Extinction rate of a population with one-way infection, hopping and death by crowding

Each site of an infinite chain is empty (0) or holds a particle (1). Strings of adjacent sites change as follows:
1 → 0 at rate 1
10 → 11 at rate 0.5
10 → 01 and 01 → 10 at rate 0.25 each
111 → 101 at rate 0.5
Bound the gap α above the empty state: the supremum of the rates at which the mean particle number decays exponentially from every finite start.

Bounds are rounded outwards (lower ones down, upper ones up). Percentages come from the printed bounds.

Let [w] count the occurrences of a pattern w, with * for any site, and let a prime denote the expected rate of change. Empty sites can be eliminated, as in [10] = [1] − [11]. Then
[1]′ = −0.5[1] − 0.5[11] − 0.5[111]
[11]′ = 0.5[1] − 3[11] + [1*1] − 1.5[111]
[1*1]′ = [11] − 3[1*1] − 0.5[111] + [1**1] − 0.5[11*1] − [1111]

Lower bounds. These equations need not close. It is enough to find a combination F, at least a multiple of the particle number, with F′ ≤ −γF in every finite configuration; then α ≥ γ.
- F = [1] has F′ = −0.5[1] − 0.5[11] − 0.5[111]. On the configurations 1, 11, 101, 111, 1001, 1011, 1101, 1111, −F′/F is 0.50, 0.75, 0.50, 1.00, 0.50, 0.67, 0.67, 1.13. In general −F′ − 0.5F = 0.5[11] + 0.5[111] ≥ 0, so α ≥ 0.5.
- F = 5[1] − [11] = 4[1] + [01] has F′ = −3[1] + 0.5[11] − [1*1] − [111]. On the configurations 1, 11, 101, 111, 1001, 1011, 1101, 1111, −F′/F is 0.60, 0.61, 0.70, 0.77, 0.60, 0.68, 0.68, 0.85. In general −F′ − 0.6F = 0.1[11] + [101] + 2[111] ≥ 0, so α ≥ 0.6.
- F = 20[1] − 5[11] − 2[1*1] = 13[1] + 5[01] + 2[001] + 2[011] has F′ = −12.5[1] + 3[11] + [1*1] − 1.5[111] − 2[1**1] + [11*1] + 2[1111]. On the configurations 1, 11, 101, 111, 1001, 1011, 1101, 1111, −F′/F is 0.63, 0.63, 0.63, 0.67, 0.68, 0.67, 0.65, 0.67. In general −F′ − 0.62F = 0.1[1] + 0.1[11] + 0.24[101] + 0.74[111] + [0111] + 2[1001] + 2[1011] + [1101] ≥ 0, so α ≥ 0.62.

Upper bounds. Ending the process once its particles span more than 3 sites only speeds the decay. The shapes 1, 11, 101, 111 then have the generator G = [[−1.5,0.5,0,0], [2,−3,0.5,0.5], [2,0.5,−4,0.5], [0,2,1.5,−4.5]]. The vector f = (20, 28, 20, 23) has −Gf = (16, 22.5, 14.5, 17.5) ≤ 0.804f, so α ≤ 0.804. Widths 2, 4, 6, 9, 12 with f optimized give 1.00, 0.710, 0.652, 0.6365, 0.63486 (the last in 4 s).

An F with F′ ≥ −γF likewise gives α ≤ γ. Linear programs over the patterns up to each length, verified in integers, give:
length | α ≥ | α ≤ | seconds
1 | 0.500 | 1.50 | 0.2
2 | 0.604 | 0.919 | 0.2
3 | 0.6284 | 0.722 | 0.2
4 | 0.6337 | 0.670 | 0.3
5 | 0.63452 | 0.650 | 0.4
6 | 0.63464 | 0.6414 | 0.7
8 | 0.63467 | 0.6361 | 14

So 0.63467 ≤ α ≤ 0.63486, a width of 0.030% of the upper bound. Counts of single sites reach 79% of the upper bound.